Heat-bath dynamics of a binary source with two bits of memory

A doubly infinite stationary sequence of bits continues with a 1 after 00, 01, 10 and 11 with probabilities 2/3, 1/3, 3/4 and 2/3. At rate 1 each site is redrawn given all the others. Bound the generator's gap Δ in equilibrium.

All bounds are rounded outwards (lower ones down, upper ones up). The percentage width comes from the printed bounds, as does the percentage after “at least”, which is rounded down.

Minus the generator is H = Σhᵢ, with projectors hᵢ = 1 − (conditional average over site i). In each context, with a dot for that site, the odds of 0:1 are
1:3 in 00·00 10·11 11·01
2:9 in 00·01 10·00
2:1 in 00·10 01·00
1:2 in 00·11 11·00
4:3 in 01·01 10·10
9:2 in 01·10
9:8 in 01·11 11·10
4:27 in 10·01
9:32 in 11·11

Path coupling gives Δ ≥ κ if a one-site difference between two copies always heals faster, by κ, than it spreads. It spreads to a neighbour at the difference of that neighbour's two flip rates. The worst contexts, one for each net rate:
context | healing rate | spreading rates at offsets −2,−1,1,2 | net
1001·1001 | 1 | 9/28, 5/33, 5/33, 9/28 | 25/462
0000·0001 | 1 | 3/44, 5/12, 5/12, 18/341 | 17/372
0000·0011 | 1 | 3/44, 5/12, 30/77, 1/12 | 13/308
0001·0010 | 1 | 1/3, 5/12, 15/124, 2/21 | 22/651
0000·0000 | 1 | 3/44, 5/12, 5/12, 3/44 | 1/33
So Δ ≥ 1/33. Taking each rate at its worst over all contexts, as Dobrushin does, leaves 1 − 1/3 − 5/12 − 5/12 − 1/3, which fails.

H² is H plus anticommutators, and only nearby ones can be negative. They obey {hᵢ,hⱼ} ≥ −c(hᵢ + hⱼ), with c the largest canonical correlation below 1 between the two sites, given the rest. The leading cases at each distance, one for each nonzero value:
context | joint weights | c²
00··00 | [[2,6], [6,3]] | 30²/(8·9·8·9) = 25/144
00··01 | [[4,18], [12,9]] | 180²/(22·21·16·27) = 25/154
00··10 | [[2,1], [9,2]] | 5²/(3·11·11·3) = 25/1089
00··11 | [[2,4], [9,8]] | 20²/(6·17·11·12) = 50/1683
01··01 | [[4,27], [2,6]] | 30²/(31·8·6·33) = 25/1364
10··01 | [[8,36], [36,27]] | 1080²/(44·63·44·63) = 0.152
10··11 | [[4,8], [27,24]] | 120²/(12·51·31·32) = 25/1054
00·1·00 | [[2,1], [1,2]] | 3²/(3·3·3·3) = 1/9
00·1·01 | [[4,3], [2,6]] | 18²/(7·8·6·9) = 3/28
00·1·10 | [[18,4], [9,8]] | 108²/(22·17·27·12) = 18/187
00·1·11 | [[18,16], [9,32]] | 432²/(34·41·27·48) = 72/697
10·1·01 | [[4,3], [3,9]] | 27²/(7·12·7·12) = 81/784
10·1·11 | [[36,32], [27,96]] | 2592²/(68·123·63·128) = 0.0996
11·1·11 | [[81,72], [72,256]] | 15552²/(153·328·153·328) = 0.0960
So c ≤ 5/12 and 1/3 at distances 1 and 2: H² ≥ (1 − 2Σc)H has coefficient −1/2 and fails.

The transfer matrix on 00, 01, 10, 11 is [[4,8,0,0], [0,0,8,4], [3,9,0,0], [0,0,4,8]]/12. From (x − 1)(36x³ − 10x + 1) = 0 its top eigenvalue is 1, with left vector (3, 8, 8, 8) and right (1, 1, 1, 1). So P(000) = 1/27, P(001) = 2/27, P(010) = 16/81, P(011) = 8/81, P(100) = 2/27, P(101) = 2/9, P(110) = 8/81, P(111) = 16/81.

Upper bounds. A test function Σₓe^(ikx)uₓ gives Δ ≤ f/S, its Dirichlet form over its variance, per site. Below, [w] is 1 where the string w occurs and 0 elsewhere. For u = [0] at k = π, f sums probability × rate × |change|² over one direction of each move that contributes: 00(1→0)00 1/81 × 1/4 × 1; 00(1→0)01 1/27 × 2/11 × 1; 00(1→0)10 2/243 × 2/3 × 1; 00(1→0)11 4/243 × 1/3 × 1; 10(1→0)00 1/27 × 2/11 × 1; 10(1→0)01 1/9 × 4/31 × 1; 10(1→0)10 2/81 × 4/7 × 1; 10(1→0)11 4/81 × 1/4 × 1; 01(1→0)00 2/243 × 2/3 × 1; 01(1→0)01 2/81 × 4/7 × 1; 01(1→0)10 16/729 × 9/11 × 1; 01(1→0)11 32/729 × 9/17 × 1; 11(1→0)00 4/243 × 1/3 × 1; 11(1→0)01 4/81 × 1/4 × 1; 11(1→0)10 32/729 × 9/17 × 1; 11(1→0)11 64/729 × 9/41 × 1. S is the Fourier sum of the covariances at all distances. The best few distinct bounds from each length of string, with k the best multiple of π/2 or π/3 for each u:
u | mean | covariance at distance 0, 1, … | k | S | f | Δ ≤
[0] | 11/27 | 176/729, −40/729, 50/729 | π | 416/675 | 0.1895 | 0.308
[01] | 8/27 | 152/729, −64/729, 44/729 | π | 88/135 | 0.2643 | 0.406
[11] | 8/27 | 152/729, 80/729, 32/729 | 0 | 0.603 | 0.410 | 0.680
[010] | 16/81 | 1040/6561, −256/6561, 392/6561 | π | 112/243 | 0.1884 | 0.409
[101] | 2/9 | 14/81, −4/81, 5/81 | π | 122/225 | 0.2074 | 0.383
[0101] | 4/27 | 92/729, −16/729, 38/729, −16/729 | π | 52/135 | 0.1997 | 0.519
Optimizing u on 3, 4, 5, 7, 9 sites (4, 8, 16, 64, 256 parameters, 0.4 s) gives Δ ≤ 0.30544, 0.30535, 0.30524, 0.30523, 0.30523 at k = π.

Lower bounds. Let εₘ be the least nonzero level of m consecutive terms with the worst fixed boundary. Terms more than 2 apart commute, so their products are ≥ 0, and ‖h‖ ≤ 1. Squaring the block and adding its translates, as Knabe did, then gives Δ ≥ (mεₘ − 2²)/(m − 2), which no length below makes positive. A semidefinite program also finds a γ for which H² − γH splits into positive m-term pieces and positive distant products, so Δ ≥ γ.
m | largest matrix | εₘ ≥ | that boundary | unknowns in the program | γ | seconds
3 | 8 | 0.5197 | 00…00 | 96 | 0.3011 | 0.05
4 | 16 | 0.4364 | 00…00 | 448 | 0.3022 | 0.1
5 | 32 | 0.4121 | 00…00 | 1920 | 0.30459 | 2
6 | 64 | 0.3838 | 00…00 | – | not run | 0.03
7 | 128 | 0.3708 | 00…00 | – | not run | 0.09
8 | 256 | 0.3582 | 00…00 | – | not run | 0.5

So 0.30459 ≤ Δ ≤ 0.30523, a width of 0.21% of the upper bound. The level ε₈ exceeds Δ by at least 17%.